11 to 67 fermions held together by a Coulomb-plus-linear potential

N identical fermions move in the three-dimensional continuum at zero total momentum, with H = Σpᵢ²/2m + Σv(rᵢⱼ) over all pairs and v(r) = r − 2/r. Units are ħ = m = 1. They have four spin states. Bound the bottom E of the spectrum when these hold 3 + 3 + 3 + 2, 5 + 5 + 5 + 5, 7 + 7 + 7 + 6 or 17 + 17 + 17 + 16 particles.

Bounds are rounded outwards (lower ones down, upper ones up), with each boson energy in the summary rounded up. Gaps come from the printed numbers.

Pairs. At zero total momentum H is the sum over pairs of ap² + v with a = 2/N (Hall–Post), so an even pair is above that operator's lowest even level, and an odd pair above its lowest odd one. Even pairs outnumber odd ones by at most Σ(column − row) over the Young diagram whose columns are the spin populations.
Stars. H is also half the sum, over each choice of a central particle, of the others moving independently around it in ap² + v with a = 1/(N − 1) (Lévy-Leblond). They must fill its levels by Pauli's rule. Let Fₙ be the sum of the lowest n states; labels such as 1p count the levels within a partial wave. A spin state with n particles then contributes [(N − n)Fₙ + nFₙ₋₁]/2.
Upper bounds come from determinants of oscillator orbitals, the lowest being exp(−r²/2s), filled in the order x, y, z, xx, xy, xz, yy, …. With Q quanta, their internal kinetic energy is (Q + (3/2)(N − 1))/2s, and their potential energy is a sum of Talmi integrals Iₖ, the means of v in the densities r²ᵏ exp(−r²/2s). As v is concave in r², any tangent α + λr² lies above it, and that solvable problem bounds E from the same side (envelope theory).

N = 3 + 3 + 3 + 2. At a = 2/11 the even and odd levels are at least −5.232 and −0.575. The diagram gives 5, so at least 25 of the 55 pairs are odd, and E ≥ 30 × (−5.232) + 25 × (−0.575) ≥ −171.4. At a = 1/10 the lowest states are at or above −9.851 (1s) and −2.025 (1p ×3), so E ≥ 12 F₃ + 9 F₂ + F₁ = 12 × (−13.901) + 9 × (−11.876) + 1 × (−9.851) ≥ −283.6. The determinant has Q = 7 and ⟨H⟩ = 11/s + (51/2)I₀ + (41/2)I₁ + 9I₂. At s = 0.0784, I₀, I₁, … ≈ −5.252, −3.204, −2.325, so ⟨H⟩ ≈ 140.3 − 220.5 and E ≤ −80.2. The tangent at r = 0.705 has α ≈ −3.903 and λ ≈ 3.563, so E ≤ 55α + 22√(22λ) ≤ −19.8.

N = 5 + 5 + 5 + 5. At a = 1/10 the even and odd levels are at least −9.851 and −2.025. The diagram gives −10, so at least 100 of the 190 pairs are odd, and E ≥ 90 × (−9.851) + 100 × (−2.025) ≥ −1090. At a = 1/19 the lowest states are at or above −18.922 (1s), −4.491 (1p ×3) and −4.439 (2s), so E ≥ 30 F₅ + 10 F₄ = 30 × (−36.834) + 10 × (−32.395) ≥ −1429. The determinant has Q = 20 and ⟨H⟩ = 24.25/s + (2067/32)I₀ + (639/8)I₁ + (421/16)I₂ + (75/8)I₃ + (315/32)I₄. At s = 0.0408, I₀, I₁, … ≈ −7.578, −4.837, −3.698, −3.022, −2.555, so ⟨H⟩ ≈ 594.4 − 1026.6 and E ≤ −432. The tangent at r = 0.563 has α ≈ −5.047 and λ ≈ 6.492, so E ≤ 190α + 48.5√(40λ) ≤ −177.

N = 7 + 7 + 7 + 6. At a = 2/27 the even and odd levels are at least −13.39 and −3.02. The diagram gives −39, so at least 195 of the 351 pairs are odd, and E ≥ 156 × (−13.39) + 195 × (−3.02) ≥ −2678. At a = 1/26 the lowest states are at or above −25.95 (1s), −6.31 (1p ×3), −6.28 (2s) and −2.50 (1d ×5), so E ≥ 30 F₇ + 21 F₆ + 3 F₅ = 30 × (−56.16) + 21 × (−53.66) + 3 × (−51.16) ≥ −2966. The determinant has Q = 34 and ⟨H⟩ = 36.5/s + (1593/16)I₀ + (1139/8)I₁ + 37I₂ + (365/8)I₃ + (423/16)I₄. At s = 0.0308, I₀, I₁, … ≈ −8.813, −5.688, −4.401, −3.645, −3.126, so ⟨H⟩ ≈ 1185 − 2099 and E ≤ −914. The tangent at r = 0.516 has α ≈ −5.556 and λ ≈ 8.248, so E ≤ 351α + 73√(54λ) ≤ −409.

N = 17 + 17 + 17 + 16. At a = 2/67 the even and odd levels are at least −33.46 and −8.23. The diagram gives −429, so at least 1320 of the 2211 pairs are odd, and E ≥ 891 × (−33.46) + 1320 × (−8.23) ≥ −40677. At a = 1/66 the lowest states are at or above −65.98 (1s), −16.43 (1p ×3), −16.41 (2s), −7.18 (1d ×5), −7.15 (2p ×3), −7.13 (3s) and −3.86 (1f ×7), so E ≥ 75 F₁₇ + 51 F₁₆ + 8 F₁₅ = 75 × (−207.74) + 51 × (−203.88) + 8 × (−200.02) ≥ −27579. The determinant has Q = 141 and ⟨H⟩ = 120/s + ⟨V⟩. At s = 0.0116, ⟨H⟩ ≈ 10344.8 − 19467.7 and E ≤ −9122. The tangent at r = 0.37 has α ≈ −7.9231 and λ ≈ 21.094, so E ≤ 2211α + 240√(134λ) ≤ −4758.

Summary. The first bound puts every pair in the even level. The gap is between the best lower bound and the upper one, relative to the trial state's kinetic energy.
N | no Pauli rule | parity | stars | upper bound | gap
3 + 3 + 3 + 2 | −287.8 | −171.4 | −283.6 | −80.2 | 65% (parity)
5 + 5 + 5 + 5 | −1872 | −1090 | −1429 | −432 | 111% (parity)
7 + 7 + 7 + 6 | −4700 | −2678 | −2966 | −914 | 149% (parity)
17 + 17 + 17 + 16 | −73981 | −40677 | −27579 | −9122 | 178% (stars)
Subtracting the energy of a Gaussian state of as many bosons proves that antisymmetry costs at least −171.4 + 241.9 = 70.5 for N = 11, −1090 + 1584 = 494 for N = 20, −2678 + 3983 = 1305 for N = 27 and −27579 + 62772 = 35193 for N = 67.